The saturation field of the spin-1 Heisenberg J₁–J₂ chain with biquadratic exchange

Each site n ∈ ℤ has a spin Sₙ of length 1 (ħ = 1), and

H = H₀ − h Sᶻ_total, with H₀ = Σₙ [Sₙ·Sₙ₊₁ + 0.75 Sₙ·Sₙ₊₂ − 0.5 (Sₙ·Sₙ₊₁)² − 0.375 (Sₙ·Sₙ₊₂)²].

Bracket h_sat, the least h at which the polarized state is a ground state.

Bounds and percentage ranges are rounded outwards (lower ends down, upper ends up). Excesses come from the printed numbers.

The polarized state has ⟨H₀⟩ = 1 + 0.75 × 1 − 0.5 × 1 − 0.375 × 1 = 0.875 per site. A magnon (one spin lowered by a step) of momentum k costs h + T(k), with T(k) = −3.5 + 2 cos k + 1.5 cos 2k.

With u = cos k, h + T = h + 3u² + 2u − 5. This is h at k = 0 and h − 4 at k = π. Over all k, the largest root in h occurs at cos k = −1/3. Below it a magnon lowers the energy, so h_sat ≥ h₁ = 16/3, where h + T = 3(u + 1/3)².

N magnons that change H₀ by E prove h_sat ≥ −E/N. A site named twice is lowered twice. On Bloch sums of the magnon pairs S₁S₁, S₁S₂, S₁S₃ and S₁S₄ with momentum 0, H₀ changes by [[−10.5, 3, 2.25, 0], [3, −5, 2, 1.5], [2.25, 2, −6.625, 2], [0, 1.5, 2, −7]], with lowest level at most −12.3611, so h_sat ≥ 6.1805, above h₁. Each row below limits the span from the first magnon to the last, in sites, which cramps the larger N.

N | greatest span | states | momentum | mean span | h_sat ≥ | above h₁?
2 | 48 | 49 | 0 | 0.5 | 6.1944 | yes
3 | 24 | 324 | 0.61π | 12.0 | 5.8849 | yes
4 | 12 | 430 | 0 | 7.4 | 6.0953 | yes
5 | 8 | 378 | 0.66π | 6.7 | 5.4693 | yes
6 | 6 | 216 | 0 | 5.7 | 5.0067 | no

The two magnons favour S₁S₁ (75%), S₁S₃ (9.8%) and S₁S₂ (9.6%), with the rest spread over other configurations.

From above, H is the sum of the translates of

K = (1/2) (S₁·S₂ + S₂·S₃) + (3/4) S₁·S₃ − (1/4) [(S₁·S₂)² + (S₂·S₃)²] − (3/8) (S₁·S₃)² − h[(1/3) (Sᶻ₁ + Sᶻ₂ + Sᶻ₃)],

whose polarized state lies below all its states with 1, 2, 3 and 4 magnons beyond h ≈ 6.000, 6.97105, 4.647 and 3.486 respectively (no larger number needs more than the highest of these), so h_sat ≤ 6.972. Longer runs of sites, and added terms that cancel between translates, give these upper bounds:

cluster | equal shares | best terms added | excess over 6.1944 | time
S₁S₂S₃ | 6.972 | 6.569 | 6.0% | 0.06 s
S₁…S₄ | 6.881 | 6.357 | 2.6% | 0.1 s
S₁…S₅ | 7.462 | 6.355 | 2.6% | 0.3 s

So 6.1944 ≤ h_sat ≤ 6.355, which exceeds h₁ by 16.1 to 19.2%. The lower bound comes from the row with N = 2 and greatest span 48, and the upper from the row S₁…S₅, by separate certificates that are not printed.

With coupling g on (Sₙ·Sₙ₊₂)², and 2, 3 and 4 magnons kept within spans of only 32, 16 and 10 sites, which can understate or hide their binding:

g | h₁ | reached at | from 2 to 4 magnons | best upper bound on S₁…S₅
−0.1875 | 16/3 | cos k = −1/3 | 5.8179 (N = 2) | 5.9347
−0.5625 | 16/3 | cos k = −1/3 | 6.5981 (N = 2) | 6.7849
−0.75 | 16/3 | cos k = −1/3 | 7.0187 (N = 2) | 7.2217
−1.125 | 16/3 | cos k = −1/3 | 7.8895 (N = 2) | 8.1096
−1.5 | 16/3 | cos k = −1/3 | 8.7833 (N = 2) | 9.0106